Bound states of a tree with twelve attractive vertices and two leads

The wires are BE, CD, DG, FH, GI, GJ, JM, MN of length 1; AB, BC, CF, IL, JK of length 2. Half-infinite leads start at E and I. A continuous ψ has the energy ∫ψ′² + Σαψ(vertex)², with α = −2 at D, E, F, G and K; α = −1 at B, H, I, J, L, M and N; α = 0 at A and C. Count the levels λ = −κ² below the continuum, and bound them.

Bounds on λ and κ are rounded outwards (lower ones down, upper ones up), and for the supersolution κ coth κℓ is rounded down and κ/sinh κℓ up. Percentages and factors come from the printed bounds, and are rounded up.

For given vertex values, named after the vertices, the least energy is approached with ψ linear on the wires and nearly constant on the leads:

A²/2 + B² + 2C² − E² − F²/2 + G² + I²/2 + 3J²/2 − 3K²/2 − L²/2 + M² − AB − BC − 2BE − 2CD − CF − 2DG − 2FH − 2GI − 2GJ − IL − JK − 2JM − 2MN
= (1/2)(A − B)² − (E + B)² + (3/2)(B − C/3)² − (3/2)(K + J/3)² − (1/2)(L + I)² + (I − G)² + (11/6)(C − 6D/11 − 3F/11)² − (6/11)(D + F/2 + 11G/6)² − (1/2)(F − G + 2H)² + 2(H − G/2)² + (11/6)(G − 6J/11)² + (37/33)(J − 33M/37)² + (4/37)(M − 37N/4)² − (37/4)N².

With six negative squares, there are exactly six negative levels.

Cutting every wire at its midpoint lowers all levels, and forcing ψ = 0 at a vertex's neighbours raises the lowest. Either way, each attractive vertex is left at the centre of a star, whose κ solves one equation.

vertex | cut star | pinned star
B | κ[tanh(κ/2) + 2 tanh(κ)] = 1, κ ≤ 0.67 | unbound: Σ1/ℓ = 2 ≥ 1
D | κ[2 tanh(κ/2)] = 2, κ ≤ 1.544 | unbound: Σ1/ℓ = 2 ≥ 2
E | κ[1 + tanh(κ/2)] = 2, κ ≤ 1.279 | κ[1 + coth(κ)] = 2, κ ≥ 0.796
F | κ[tanh(κ/2) + tanh(κ)] = 2, κ ≤ 1.362 | κ[coth(κ) + coth(2κ)] = 2, κ ≥ 0.742
G | κ[3 tanh(κ/2)] = 2, κ ≤ 1.223 | unbound: Σ1/ℓ = 3 ≥ 2
H, N | κ[tanh(κ/2)] = 1, κ ≤ 1.544 | unbound: Σ1/ℓ = 1 ≥ 1
I | κ[1 + tanh(κ/2) + tanh(κ)] = 1, κ ≤ 0.562 | unbound: Σ1/ℓ = 3/2 ≥ 1
J | κ[2 tanh(κ/2) + tanh(κ)] = 1, κ ≤ 0.745 | unbound: Σ1/ℓ = 5/2 ≥ 1
K | κ[tanh(κ)] = 2, κ ≤ 2.066 | κ[coth(2κ)] = 2, κ ≥ 1.99
L | κ[tanh(κ)] = 1, κ ≤ 1.2 | κ[coth(2κ)] = 1, κ ≥ 0.957
M | κ[2 tanh(κ/2)] = 1, κ ≤ 1.044 | unbound: Σ1/ℓ = 2 ≥ 1

So −4.27 ≤ λ₁ ≤ −3.96.

For given vertex values, the least energy plus κ²∫ψ² is a quadratic form. Its matrix Q has the diagonal α + κ×(leads) + Σκ coth κℓ and the off-diagonals −κ/sinh κℓ. At κ = 2.01, (κ coth κℓ, κ/sinh κℓ) is (2.083, 0.549) for ℓ = 1; (2.011, 0.073) for ℓ = 2. Rounded down and applied to (1, 1, 1, 1, 1, 1, 1, 1, 1, 1, 20, 1, 1, 1), Q gives

A: 2.011×1 − 0.073×1 = 1.938
B: 5.105×1 − 0.073×(1 + 1) − 0.549×1 = 4.41
C: 6.105×1 − 0.073×(1 + 1) − 0.549×1 = 5.41
D: 2.166×1 − 0.549×(1 + 1) = 1.068
E: 2.093×1 − 0.549×1 = 1.544
F: 2.094×1 − 0.073×1 − 0.549×1 = 1.472
G: 4.249×1 − 0.549×(1 + 1 + 1) = 2.602
H: 1.083×1 − 0.549×1 = 0.534
I: 5.104×1 − 0.549×1 − 0.073×1 = 4.482
J: 5.177×1 − 0.549×(1 + 1) − 0.073×20 = 2.619
K: 0.011×20 − 0.073×1 = 0.147
L: 1.011×1 − 0.073×1 = 0.938
M: 3.166×1 − 0.549×(1 + 1) = 2.068
N: 1.083×1 − 0.549×1 = 0.534

Such a positive vector with no negative row (a supersolution) makes Q positive semidefinite, so λ₁ ≥ −4.0401. In general Q has one negative pivot for each level below −κ². Take the pivots from A to N.

At κ = 2 they are 2.00, 5.07, 6.08, 2.10, 2.01, 2.08, 4.08, 0.928, 5.00, 5.07, 0.00028, 1.00, 2.87, 0.969, and at 1.999 the negative one is K's −0.00072, so −4.0000 ≤ λ₁ ≤ −3.9960.
At κ = 1.386 they are 1.40, 3.34, 4.36, 1.02, 0.793, 0.960, 2.17, 0.0012, 3.08, 3.24, −0.612, 0.387, 1.98, 0.294, and at 1.385 the negative ones are H's −0.0010 and K's −0.61, so −1.9210 ≤ λ₂ ≤ −1.9182.
At κ = 1.164 they are 1.19, 2.74, 3.77, 0.659, 0.342, 0.584, 1.25, −0.700, 2.25, 2.39, −0.836, 0.162, 1.56, 0.00088, and at 1.163 the negative ones are H's −0.71, K's −0.84 and N's −0.00066, so −1.3549 ≤ λ₃ ≤ −1.3525.
At κ = 1.05 they are 1.08, 2.44, 3.48, 0.485, 0.103, 0.396, 0.537, −1.53, 1.26, 0.371, −1.10, −0.116, 2.06, 0.0033, and at 1.049 the negative ones are H's −1.5, K's −1.1, L's −0.16 and N's −0.0091, so −1.1025 ≤ λ₄ ≤ −1.1004.
At κ = 1.002 they are 1.04, 2.32, 3.36, 0.413, −0.00016, 1.32, 5.31, −1.51, 2.33, 2.65, −0.990, 0.0067, 1.36, −0.216, and at 1.001 the negative ones are E's −0.0023, H's −1.6, K's −1.0, L's −0.0060 and N's −0.19, so −1.0041 ≤ λ₅ ≤ −1.0020.
At κ = 0.974 they are 1.01, 2.25, 3.29, 0.372, −0.061, 0.277, −0.101, −0.084, 209, 4.87, −1.00, −0.0018, 2.73, 0.028, and at 0.973 the negative ones are E's −0.063, G's −0.11, H's −0.32, K's −1.0, L's −0.0031 and N's −0.042, so −0.9487 ≤ λ₆ ≤ −0.9467.

Against those upper bounds, κ² of the deepest cut stars overstates the binding energies by at most 6.9%, 25%, 77%, a factor of 2.2, 86% and 73%, and the supersolution, with κ set just above the numerical ground state's, overstates the first by at most 1.2%.

With R the inverse of the zero-energy form's matrix, changing one α by −1/Rᵥᵥ makes that form singular, and a level passes through zero.

vertex | α | Rᵥᵥ | the count becomes
A | 0 | 102/37 | 7 for α < −37/102 ≈ −0.363
B | −1 | 28/37 | 7 for α < −65/28 ≈ −2.32
C | 0 | 30/37 | 7 for α < −37/30 ≈ −1.23
D | −2 | 33/37 | 7 for α < −103/33 ≈ −3.12
E | −2 | −9/37 | 5 for α ≥ 19/9 ≈ 2.11
F | −2 | 0 | 6 for every α
G | −2 | 30/37 | 7 for α < −97/30 ≈ −3.23
H | −1 | 26/37 | 7 for α < −63/26 ≈ −2.42
I | −1 | 67/37 | 7 for α < −104/67 ≈ −1.55
J | −1 | 33/37 | 7 for α < −70/33 ≈ −2.12
K | −2 | −21/37 | 5 for α ≥ −5/21 ≈ −0.238
L | −1 | −7/37 | 5 for α ≥ 30/7 ≈ 4.29
M | −1 | 0 | 6 for every α
N | −1 | −4/37 | 5 for α ≥ 33/4